Particular solutions in a notched quadrilateral

The vertices are A(0, 0), B(3, 0), C(1, 1) and D(0, 2), anticlockwise. Enclose the lowest eigenvalues of the continuum −∇² with hard walls.

Bounds are rounded outwards (lower ones down, upper ones up), and the relative error ε is rounded up.

In polar coordinates about a corner, with θ = 0 on the next side and continuous across the polygon, write [ν] = J_ν(3.41r) sin νθ. If ν is a multiple of 180°/angle, this vanishes on both adjacent sides. The sum u of the terms below solves −∇²u = 3.41²u exactly, and is fitted to be small on the walls. Every fit starts from an accurate finite-element estimate of the level.

corner | angle | terms | r, θ at (0.6, 0.6) | value there
A | 90° | none | 0.8485, 45.0° | 0
B | 26.57° | none | 2.474, 12.5° | 0
C | 198.43° | 1.63[0.907] + 0.04[1.814] − 0.19[2.721] − 0.34[3.628] + 0.83[4.535] + 0.89[5.443] − 0.81[6.350] − 1.46[7.257] | 0.5657, 90.0° | 0.998
D | 45° | 0.01[4] | 1.523, 23.2° | 0.004

side | u at its midpoint, corner by corner | proved bound on its size along the side
AB | 0.0013 − 0.0011 = 0.0002 | 0.0065
BC | 0.00114 | 0.0017
CD | 0 | 7.9×10⁻¹⁴⁰
DA | −0.0028 | 0.0052

On the disc of radius 0.55 about (0.6, 0.6), the angular mean of u is 1.002 J₀(3.41r), whose square integrates to 1.002²π×0.55²(J₀² + J₁²), with J₀ = 0.296 and J₁ = 0.582 at the rim. So ‖u‖ ≥ 0.637. Then ε = (wall maximum)√area/‖u‖ ≤ 0.0065√2.5/0.637 ≤ 0.017, and Moler–Payne puts a level between 3.41²/(1 ± ε), in [11.43, 11.83]. It is λ₁, since finite elements prove λ₂ ≥ 20.9. Longer sums, with the wavenumber refitted, give:

terms | relative error ε | lower | upper | time
16 | 0.0038 | 11.563 | 11.652 | 0.2 s
24 | 6.3×10⁻⁵ | 11.6068 | 11.6084 | 0.2 s
32 | 8.8×10⁻⁶ | 11.60749 | 11.60771 | 0.3 s
40 | 9.5×10⁻⁷ | 11.607587 | 11.607610 | 0.3 s

With one corner left out and all 32 terms placed at the others, ε is 0.060 without C (ν = 0.907), 3.5×10⁻⁶ without B (ν = 6.776), 2.4×10⁻⁶ without D (ν = 4) and 3.5×10⁻⁷ without A (ν = 2).

Higher levels are enclosed in the same way, and numbered by finite-element bounds on their neighbours.

level | the one before ≤ | the next ≥ | ε, 40 terms | enclosure
2 | 11.7 | 28.6 | 1.7×10⁻⁶ | 21.153922 to 21.153995
3 | 21.2 | 34.3 | 5.5×10⁻⁶ | 29.02686 to 29.02719
4 | 29.1 | 42.5 | 3.7×10⁻⁶ | 34.85921 to 34.85948